A renormalized lower bound for a spin-½ chain with XYY, ZYY and XZ terms

Each site n ∈ ℤ has a spin ½, with Pauli matrices Xₙ, Yₙ, Zₙ, and

H = Σₙ [−XₙYₙ₊₁Yₙ₊₂ + ZₙYₙ₊₁Yₙ₊₂ + XₙZₙ₊₁].

Bound the ground-state energy per site, e, by consistent marginals that a matrix-product tensor compresses.

Bounds are rounded outwards (lower ones down, upper ones up). Gaps come from the printed numbers.

Take the matrix-product state with A(↑) = [[2, −3], [3, 0]] and A(↓) = [[5, 1], [−1, −1]]. On the entries 11, 12, 22 of a symmetric M, its transfer map M → ΣAMAᵀ is [[29, −2, 10], [1, −15, −1], [10, 2, 1]], with leading eigenvalue 32.19. Contracting with the left and right fixed points [[0.757, −0.011], [−0.011, 0.243]] and [[0.757, 0.011], [0.011, 0.243]] (shown rounded) gives ⟨XₙYₙ₊₁Yₙ₊₂⟩ = 0.3032, ⟨ZₙYₙ₊₁Yₙ₊₂⟩ = −0.2787 and ⟨XₙZₙ₊₁⟩ = −0.6078, so e ≤ −1.189. Bond dimension χ = 48 gives e ≤ −1.244. The best product state found has −0.750, which puts the correlation energy at about 0.494. Gaps to −1.244, in brackets below, are fractions of that.

Minimizing the energy over density matrices of a window whose left and right marginals agree gives e ≥ −2.019 on 3 sites (157%), −1.486 on 4 (49%), −1.330 on 5 (17%), −1.319 on 6 (15%) and −1.272 on 7 (5.7%), the last in 2 s.

Beyond six sites, keep only ω = (1⊗W⊗1)ρ(1⊗W⊗1)ᵀ, of side 4χ², where W sends the inner spins to the product of their matrices: ↑↑ → [[−5, −6], [6, −9]], ↑↓ → [[13, 5], [15, 3]], ↓↑ → [[13, −15], [−5, 3]], ↓↓ → [[24, 4], [−4, 0]], and so on. If R and L multiply in one more spin's matrix on the right and on the left, the next length's ω′ ⪰ 0 has tr_right ω′ = (1⊗R)ω(1⊗R)ᵀ and tr_left ω′ = (L⊗1)ω(L⊗1)ᵀ. The true state meets all these conditions whatever the tensor, so each entry below is a lower bound on e. A column ends when it stalls, closes the gap or grows costly.

sites | side of ρ | the tensor above | a χ = 3 tensor with energy −1.220 | a χ = 4 tensor with energy −1.236
8 | 256 | −1.297 (11%), 0.1 s | −1.279 (7.1%), 0.4 s | −1.266 (4.5%), 4 s
12 | 4096 | −1.296 (11%), 0.3 s | −1.277 (6.7%), 1 s | −1.260 (3.2%), 14 s
16 | 65536 | not run | −1.277 (6.7%), 2 s | −1.260 (3.2%), 23 s

Compression leaves a gap of 0.016 at best in this table, 1.8 times smaller than the 0.028 of seven full sites. A random χ = 2 tensor gives −1.318 (15%) on 12 sites. Altogether −1.260 ≤ e ≤ −1.244. The lower bound comes from the table's entry for 16 sites and χ = 4, and the upper from the state with χ = 48, by separate certificates that are not printed.

uncertified mean | optimum on 16 sites, χ = 4 | a trial state of large χ
XₙYₙ₊₁Yₙ₊₂ | 0.2955 | 0.3175
ZₙYₙ₊₁Yₙ₊₂ | −0.3920 | −0.3454
XₙZₙ₊₁ | −0.5718 | −0.5816